Effective mass along ∇x from the ground state's density, in a hexagonal lattice with plane group p6

In the infinite continuum, H = −∇² + (∇²√ρ)/√ρ has ground state √ρ, where

ρ = 1 − 0.1 C₁ − 0.15 C₂
C₁ = cos(2x − y) + cos(x − 2y) + cos(x + y)
C₂ = cos(4x − y) + cos(3x − 4y) + cos(x + 3y)

The coordinates are the phases of the reciprocal basis vectors, in which ∇² = ∂x² + ∂x∂y + ∂y². For small k along ∇x the lowest band is φ|k|². Bound φ = m/m*, which is also a mean-field condensate's superfluid fraction at this density.

Bounds are rounded outwards (lower ones down, upper ones up). Percentages come from the printed numbers.

For periodic u, the state √ρ exp(iκ(x + u)) has energy κ²J, where J = ⟨ρ|∇(x + u)|²⟩ is a mean over the cell. The best u is exact to order κ², so φ = min J. Subdivision and a term-by-term estimate prove 0.25 ≤ ρ ≤ 1.35, so φ ≥ 0.25. By Cauchy–Schwarz, any conserved current also gives a lower bound. A uniform one gives φ ≥ 1/⟨1/ρ⟩ ≥ 0.93. At fixed x, ρ averages to 1, so no u(x) improves on φ ≤ 1.

Any u has a residual r = ∇·ρ∇(x + u), and correcting it would lower J by exactly ⟨r (−∇·ρ∇)⁻¹ r⟩. Replacing ρ there by its extremes puts the minimum between J − R/0.25 and J − R/1.35, where R = ⟨r (−∇²)⁻¹ r⟩. These 32 waves are needed, with −∇²f = tf:

wave | t | mean square
f₁ = sin(2x − y) | 3 | 1/2
f₂ = sin(x + y) | 3 | 1/2
f₃ = sin(4x − y) | 13 | 1/2
f₄ = sin(3x − 4y) | 13 | 1/2
f₅ = sin(x + 3y) | 13 | 1/2
f₆ = sin(x − 2y) | 3 | 1/2
f₇ = sin 2x | 4 | 1/2
f₈ = sin 2y | 4 | 1/2
f₉ = sin(3x − 2y) | 7 | 1/2
f₁₀ = sin(2x + y) | 7 | 1/2
f₁₁ = sin(x − 3y) | 7 | 1/2
f₁₂ = sin 3x | 9 | 1/2
f₁₃ = sin(3x − 3y) | 9 | 1/2
f₁₄ = sin 3y | 9 | 1/2
f₁₅ = sin(4x − 2y) | 12 | 1/2
f₁₆ = sin(2x + 2y) | 12 | 1/2
f₁₇ = sin(4x − 3y) | 13 | 1/2
f₁₈ = sin(3x + y) | 13 | 1/2
f₁₉ = sin(x − 4y) | 13 | 1/2
f₂₀ = sin(5x − 3y) | 19 | 1/2
f₂₁ = sin(3x + 2y) | 19 | 1/2
f₂₂ = sin(2x − 5y) | 19 | 1/2
f₂₃ = sin 5x | 25 | 1/2
f₂₄ = sin(5x − 5y) | 25 | 1/2
f₂₅ = sin 5y | 25 | 1/2
f₂₆ = sin(6x − 2y) | 28 | 1/2
f₂₇ = sin(2x + 4y) | 28 | 1/2
f₂₈ = sin(7x − 5y) | 39 | 1/2
f₂₉ = sin(5x + 2y) | 39 | 1/2
f₃₀ = sin(2x − 7y) | 39 | 1/2
f₃₁ = sin(8x − 2y) | 52 | 1/2
f₃₂ = sin(2x + 6y) | 52 | 1/2

∇x·∇C₁ = −1.5 f₁ − 1.5 f₂ and ∇x·∇C₂ = −3.5 f₃ − f₄ − 2.5 f₅. So u = 0 has r = 0.15 f₁ + 0.15 f₂ + 0.525 f₃ + 0.15 f₄ + 0.375 f₅ and R = 0.15²×(1/2)/3 + 0.15²×(1/2)/3 + 0.525²×(1/2)/13 + 0.15²×(1/2)/13 + 0.375²×(1/2)/13 ≈ 0.02438, giving 0.902 ≤ φ ≤ 0.982, which gains nothing from below. Next vary u in f₁, f₂, f₃ and f₅.

−∇·(C₁∇f₁) = (3/4) f₂ + (3/4) f₆ + (9/4) f₁₂ + (9/4) f₁₃ + 3 f₁₅
−∇·(C₂∇f₁) = (3/2) f₇ + (3/4) f₁₁ + (3/4) f₁₉ + (9/4) f₂₁ + (15/4) f₂₄ + (9/2) f₂₆
−∇·(C₁∇f₂) = (3/4) f₁ − (3/4) f₆ + (9/4) f₁₂ + (9/4) f₁₄ + 3 f₁₆
−∇·(C₂∇f₂) = (3/2) f₈ + (3/4) f₉ + (3/4) f₁₇ − (9/4) f₂₂ + (15/4) f₂₃ + (9/2) f₂₇
−∇·(C₁∇f₃) = (7/2) f₇ + (17/4) f₉ + (23/4) f₁₈ + (29/4) f₂₀ + (35/4) f₂₃ + (19/2) f₂₆
−∇·(C₂∇f₃) = (13/4) f₄ + (13/4) f₅ + (39/4) f₂₈ + (39/4) f₂₉ + 13 f₃₁
−∇·(C₁∇f₅) = (7/2) f₈ + (17/4) f₁₀ − (23/4) f₁₉ + (29/4) f₂₁ + (35/4) f₂₅ + (19/2) f₂₇
−∇·(C₂∇f₅) = (13/4) f₃ − (13/4) f₄ + (39/4) f₂₉ − (39/4) f₃₀ + 13 f₃₂

With coefficients c₁, c₂, c₃ and c₅, J = 1 − 0.15 c₁ − 0.15 c₂ − 0.525 c₃ − 0.375 c₅ + 1.5 c₁² − 0.075 c₁c₂ + 1.5 c₂² + 6.5 c₃² − 0.4875 c₃c₅ + 6.5 c₅². Near its minimum, u = 0.051 f₁ + 0.051 f₂ + 0.042 f₃ + 0.03 f₅ has J ≈ 0.97571 and
r = 0.000825 f₁ + 0.000825 f₂ − 0.006375 f₃ + 0.15585 f₄ + 0.005475 f₅ + 0.026175 f₇ + 0.021975 f₈ + 0.0235875 f₉ + 0.01275 f₁₀ + 0.0057375 f₁₁ + 0.02295 f₁₂ + 0.011475 f₁₃ + 0.011475 f₁₄ + 0.0153 f₁₅ + 0.0153 f₁₆ + 0.0057375 f₁₇ + 0.02415 f₁₈ − 0.0115125 f₁₉ + 0.03045 f₂₀ + 0.0389625 f₂₁ − 0.0172125 f₂₂ + 0.0654375 f₂₃ + 0.0286875 f₂₄ + 0.02625 f₂₅ + 0.074325 f₂₆ + 0.062925 f₂₇ + 0.061425 f₂₈ + 0.1053 f₂₉ − 0.043875 f₃₀ + 0.0819 f₃₁ + 0.0585 f₃₂.
Then R ≈ 0.00190 (its largest parts being 49% from f₄, 7.5% from f₂₉ and 5.2% from f₂₆), so 0.9681 ≤ φ ≤ 0.9744. The best u has the symmetry of ∇x·∇ρ, and all such waves up to a cutoff give:

symmetrized waves in u | J ≤ | φ ≥ | φ ≤ | width/(1 − φ) | time
27 with t ≤ 13 | 0.9745 | 0.9714 | 0.9739 | 9.4% | 1 ms
60 with t ≤ 31 | 0.9740 | 0.9724 | 0.9737 | 4.9% | 1 ms
132 with t ≤ 73 | 0.973509 | 0.973426 | 0.973494 | 0.26% | 3 ms
291 with t ≤ 157 | 0.9734808 | 0.9734784 | 0.9734804 | 0.0075% | 6 ms

So 1.0272420 ≤ m*/m ≤ 1.0272442. Second order in ρ − 1 gives 1 − 0.02438, which is provably too high, by about 8.1% of 1 − φ.

Changing the modulation gives:

ρ | second order | certified φ
1 − 0.05 C₁ − 0.075 C₂ | 0.9939 | [0.9937, 0.9938]
1 + 0.05 C₁ + 0.075 C₂ | 0.9939 | [0.9939, 0.9940]
1 − 0.15 C₂ | 0.9831 | [0.9820, 0.9821]
1 − 0.1 C₁ | 0.9925 | [0.9922, 0.9923]